A bulk donor with Rashba coupling

In effective atomic units, H = ½p² + (σ_xp_y − σ_yp_x) − 1/r, with Pauli matrices σ. Enclose E, the lowest level with J_z = L_z + σ_z/2 = 3/2 and even parity in z, in the 3D continuum.

Bounds are rounded outwards (lower ones down, upper ones up). Gaps and percentages come from the printed numbers.

Without the attraction, H₀ has the lowest band ½p² − √(p_y² + p_x²). Its minimum is at |p| = 1, where the energy is E₀ = −1²/2 = −0.5.

Absorbing the coupling into a matrix gauge field costs at most (1 + 1)/2, so the diamagnetic inequality gives E ≥ −0.5 − 1 = −1.5. Giving 0.165p² to the attraction puts its lowest level in this sector, n = 2, at −0.125/0.33. Then the band of H₀ − 0.165p² starts at −1²/1.34 = −50/67. Together, E ≥ −1.1251. From above, the trial function r e^(−λr) with nℓ, m, spin = 2p, 1, ↑ has ⟨H⟩ = 0.5λ² − 0.5λ, and λ = 0.5 gives E ≤ −0.125.

To prove E ≥ ε, show that H − ε has no negative eigenvalue. For a share t of the kinetic energy, write H − ε = [t(p² + λ²)/2 − 1/r] + W. The bracket is diagonal in the Sturmians, which are Coulomb functions with the common exponent λ and ⟨1/r⟩ = 1. Its entries are tλn − 1, with n = radial nodes + ℓ + 1, so only the first few are negative. If W ≥ 0, then W ≥ WP(PWP)⁻¹PW for any projector P (Aronszajn), and with P on a few Sturmians that leaves a finite matrix. For one function φ, with w = ⟨s, Wφ⟩ on each Sturmian s, the determinant changes sign, so that one negative eigenvalue is lifted, if ⟨φ, Wφ⟩ + Σw²/(tλn − 1) < 0. Sturmians left out of a table have w = 0.

Take t = 0.27, λ = 1.5 and ε = −0.99. Then the band of H₀ − 0.135p² starts at −1²/1.46 = −50/73. That is at least ε + tλ²/2 = −0.68625, so W ≥ 0. For the single Sturmian φ with nℓ, m, spin = 2p, 1, ↑,
  Wφ = [2.19/r − 0.135 + (σ_xp_y − σ_yp_x)]φ.
The table has each operator's element between s and φ at λ = 1. By scaling, w is their sum with the weights −0.135/1.5 = −0.09 and 1, plus 2.19 for s = φ.
s (nℓ, m, spin) | overlap | σ_xp_y − σ_yp_x | w | tλn − 1 | w²/(tλn − 1)
2p, 1, ↑ | 2 | 0 | 2.010 | −0.19 | −21.26
3p, 1, ↑ | −1 | 0 | 0.09000 | 0.215 | 0.03767
3d, 2, ↓ | 0 | −2 | −2.000 | 0.215 | 18.60
The last column and ⟨φ, Wφ⟩ = 2.010 add up to −0.61 < 0. That lifts the bracket's only negative entry, so E ≥ −0.99.

A mixture φ = Σ c·s does better, at t = 0.27, λ = 1.3 and ε = −0.922. Then the band of H₀ − 0.135p² starts at −1²/1.46 = −50/73. That covers ε + tλ²/2 = −0.69385. With ⟨X⟩ for ⟨s, Xφ⟩ at λ = 1.3,
  w = ⟨s, Wφ⟩ = 0.949·n·c + 0.077⟨1⟩ + ⟨σ_xp_y − σ_yp_x⟩.
s (nℓ, m, spin) | c | ⟨1⟩ | ⟨σ_xp_y − σ_yp_x⟩ | w | tλn − 1 | w²/(tλn − 1)
2p, 1, ↑ | 8 | 12.31 | −10.00 | 6.132 | −0.298 | −126.2
3p, 1, ↑ | 0 | −6.154 | 0 | −0.4739 | 0.053 | 4.237
3d, 2, ↓ | 5 | 11.538 | −16.000 | −0.8766 | 0.053 | 14.50
4p, 1, ↑ | 0 | 0 | 3.162 | 3.162 | 0.404 | 24.75
4d, 2, ↓ | 0 | −4.711 | 0 | −0.3627 | 0.404 | 0.33
4f, 1, ↑ | 0 | 0 | −3.873 | −3.873 | 0.404 | 37.13
Here Σ cw = 44.67 and the last column sums to −45.25. Their total is negative, so E ≥ −0.922.

Now P takes all Sturmians with n ≤ N. The upper bound is Rayleigh–Ritz's in the same shells, with its own λ, and both are checked in interval arithmetic.
N | functions | λ | t | lower | upper | gap/binding | seconds, given λ
2 | 1 | 1.4 | 0.29 | −0.99 | −0.12 | 2.5 | 0.008
3 | 3 | 1.4 | 0.25 | −0.919 | −0.765 | 0.44 | 0.008
4 | 6 | 1.3 | 0.25 | −0.878 | −0.813 | 0.18 | 0.008
6 | 15 | 1.3 | 0.237 | −0.8558 | −0.8490 | 0.019 | 0.01
8 | 28 | 1.3 | 0.235 | −0.85329 | −0.85270 | 0.0017 | 0.01
11 | 55 | 1.3 | 0.235 | −0.8530686 | −0.8530576 | 3.1e-5 | 0.02
15 | 105 | 1.3 | 0.23 | −0.853064250 | −0.853064196 | 1.5e-7 | 0.02
The binding energy obeys 0.353064196 ≤ E₀ − E ≤ 0.353064250, and relative gaps use its lower end. The earlier lower bounds fall short of the best upper one by 183% (diamagnetic inequality), 77% (shared kinetic energy), 39% (one-function projection) and 20% (mixture).

Perturbation theory from −1/8 adds −2 (ℓ = 2) at second order. Its total, −2.13, is below the best lower bound by 362% of the binding energy.

Keeping only the lowest angular momenta, at N = 11 and the same λ, with t searched afresh:
max ℓ | its weight in ψ at N = 15 (uncertified) | lower | upper
1 | 0.4613 | −0.99 | −0.12
2 | 0.4307 | −0.908 | −0.798
3 | 0.0659 | −0.874 | −0.828
4 | 0.0324 | −0.8591 | −0.8479
5 | 0.0065 | −0.8549 | −0.8510

The best Ritz function's moments (uncertified), with the first trial's in brackets, are ⟨1/r⟩ ≈ 0.501 (0.250), ⟨r⟩ ≈ 2.40 (5.00), ⟨σ_xp_y − σ_yp_x⟩ ≈ −1.21 (0) and ⟨σ_z⟩ ≈ 0.0685 (1.00).

Varying a factor on the coupling:
factor | E₀ | binding at least | at most
0.3 | −0.045 | 0.18824 | 0.18825
0.7 | −0.245 | 0.28778 | 0.28779
1 | −0.5 | 0.35306 | 0.35307
1.4 | −0.98 | 0.42968 | 0.42969

The sector's lowest level of H + g(σ_xp_y − σ_yp_x) is concave in g, and its slope is the mean ⟨σ_xp_y − σ_yp_x⟩. So the chords between lower bounds at ±g and E ≤ −0.853064196 enclose that mean.
g | lower at g | lower at −g | mean ≥ | ≤
0.3 | −1.256507330 | −0.532783707 | −1.35 | −1.06
0.03 | −0.889644439 | −0.817315861 | −1.220 | −1.191
0.003 | −0.856684816 | −0.849452002 | −1.2069 | −1.2040